From density inequalities to an energy bound: Bi⁶⁺

The bismuth ion Bi⁶⁺ has 77 electrons and a fixed nucleus, with H = Σᵢ(−½∇ᵢ² − 83/rᵢ) + W (continuum, nonrelativistic, atomic units), where W sums 1/rᵢⱼ over 2926 pairs. A state with density ρ has kinetic energy T ≥ K∫ρ^(5/3) with K = 2.235 (Lieb–Thirring, with Frank, Hundertmark, Jex and Nam's constant), and ⟨W⟩ ≥ D(ρ) − C∫ρ^(4/3) with C = 1.68 (Lieb–Oxford), where D is the Hartree energy. Use them to bound Bi⁶⁺'s lowest energy E.

Bounds are rounded outwards (lower ones down, upper ones up). Gaps and percentages come from the printed numbers.

The Hartree–Fock determinant [Xe] 4f¹⁴ 5d⁹ ²D gives E ≤ −20087. It has T = 20087 against K∫ρ^(5/3) = 14925, and a repulsion 364 below its Hartree energy against the allowance C∫ρ^(4/3) = 797 (ρ spherically averaged). So Lieb–Thirring gives away 5162, or 26% of T, and Lieb–Oxford 433.

Without W, Lieb–Thirring gives E ≥ −1.471 × 83² × 77^(1/3) ≥ −43113, where the exact shells give −83²(2/2 + 8/8 + 18/18 + 32/32 + 17/50) ≥ −29899. To keep W, use D(ρ) ≥ ∫Vρ − D(σ), which drops D(ρ − σ) ≥ 0. Here σ is a sum of Gaussians of charges q and radii a, with the potential V = Σq erf(r/a)/r. Then E ≥ 77μ − D(σ) + ∫min[Kρ^(5/3) − Cρ^(4/3) − (83/r − V + μ)ρ], minimized over ρ at each point. With (q, a) = (1.9, 0.01), (10.6, 0.049), (28.8, 0.16), (34.9, 0.49) and μ = −5, E ≥ −30715. That is still 816 below the bare shells.

Instead, apply Lieb–Thirring only to a share ε of T, just to tame the concave term, and keep the rest exact. As f(ρ) = εKρ^(5/3) − Cρ^(4/3) ≥ −C²ρ/(4εK), that costs about εT + 77C²/(4εK) = 20087ε + 24.3/ε, which suggests ε ≈ 0.035. The full bound is best at ε = 0.034, which leaves 77 electrons in h = −0.483∇² − 83/r + V − C²/(0.136K), a shift of about 9.29. Then (q, a) = (1.2, 0.01), (5, 0.04), (15.4, 0.11), (33.7, 0.32), (21.5, 0.86) gives D(σ) ≤ 7851.87 (the unrounded sum of self-energies near 57.4, 249, 860, 1416, 214 and cross terms near 164, 189, 143, 33.8, 742, 590, 141, 1731, 431, 891) and, per electron, the lower bounds 1s² −3064.49, 2s² −523.15, 2p⁶ −503.53, 3s² −132.98, 3p⁶ −123.76, 3d¹⁰ −106.59, 4s² −38.01, 4p⁶ −34.03, 4d¹⁰ −26.71, 4f¹⁴ −16.92, 5s² −15.82, 5p⁶ −14.49, 5d⁹ −12.35, so E ≥ −13284.79 − 7851.87 ≥ −21137.

A better line under f is a tangent to its convex envelope g, taken at the local value of σ: f(ρ) ≥ g(σ) + g′(σ)(ρ − σ). For ε = 0.05, g = f above ρ = (C/(2εK))³ = 425, where the determinant has about 21 electrons. Now h = −0.475∇² − 83/r + V + g′(σ), with (q, a) = (0.15, 0.0053), (1.2, 0.012), (5.2, 0.043), (15, 0.11), (34.3, 0.32), (20.8, 0.85). The tables give its terms at a few radii (adding V's parts as rounded), and then its filled levels beside the unscreened ones.

r | σ | V | g′(σ)
0.01 | 80700 | 15 + 91 + 134 + 153 + 121 + 28 = 542 | 251
0.03 | 9530 | 5 + 40 + 117 + 150 + 121 + 28 = 461 | 36.2
0.1 | 1110 | 1 + 12 + 52 + 120 + 117 + 27 = 329 | −3.23
0.3 | 84.6 | 0.5 + 4.0 + 17.3 + 50.0 + 93.2 + 26.5 = 191.5 | −6.31
1 | 1.53 | 0.1 + 1.2 + 5.2 + 15.0 + 34.3 + 18.8 = 74.6 | −6.31
3 | under 0.001 | 0.05 + 0.40 + 1.73 + 5.00 + 11.43 + 6.93 = 25.54 | −6.31

subshell | electrons | −83²/(1.9n²) | determinant's orbital energy | level ≥
1s | 2 | −3626 | −3003 | −2939.32
2s | 2 | −906 | −516 | −506.67
2p | 6 | −906 | −496 | −489.91
3s | 2 | −403 | −128 | −128.38
3p | 6 | −403 | −119 | −120.20
3d | 10 | −403 | −102 | −104.44
4s | 2 | −227 | −32.3 | −34.63
4p | 6 | −227 | −28.1 | −30.91
4d | 10 | −227 | −20.5 | −23.89
4f | 14 | −227 | −10.1 | −14.33
5s | 2 | −145 | −8.08 | −12.85
5p | 6 | −145 | −6.56 | −11.59
5d | 9 | −145 | −4.02 | −9.50

With D(σ) ≤ 7911.56 (the unrounded sum of self-energies near 1.69, 47.9, 251, 816, 1467, 203 and cross terms near 15.5, 20.3, 23.1, 18.1, 4.14, 158, 184, 145, 33.1, 745, 623, 143, 1716, 411, 886) and ∫[σg′(σ) − g(σ)] ≤ 291.55, E ≥ −12728.78 − 7911.56 − 291.55 ≥ −20932. Other shares, with σ refitted, give:

ε | constant shift: E ≥ | tangent: E ≥ | gain
0.01 | −22358 | −22355 | 3
0.03 | −21148 | −21036 | 112
0.1 | −22163 | −21103 | 1060
0.2 | −24781 | −21660 | 3121

Evaluating each step in the determinant splits the gap (uncertified):

step | constant, ε = 0.034 | tangent, ε = 0.05
Lieb–Oxford | 433 | 433
Lieb–Thirring on εT | 176 | 258
replacing f by a line | 426 | 143
D(ρ − σ) | 1 | 2
the rest (orbital relaxation, mesh and rounding) | 14 | 9

The pointwise, constant and tangent bounds miss the determinant by 53%, 5.2% and 4.2% of its energy. In the last, Lieb–Oxford causes 51% of the gap. The bound −20932 closes 91% of the bare shells' gap. Onsager's smearing, which needs no share of T, gives the best bound, E ≥ −20439. The pointwise, constant and tangent bounds took 0.8, 2 and 10 seconds, but the constant one started from the σ of Onsager's bound, which took 7.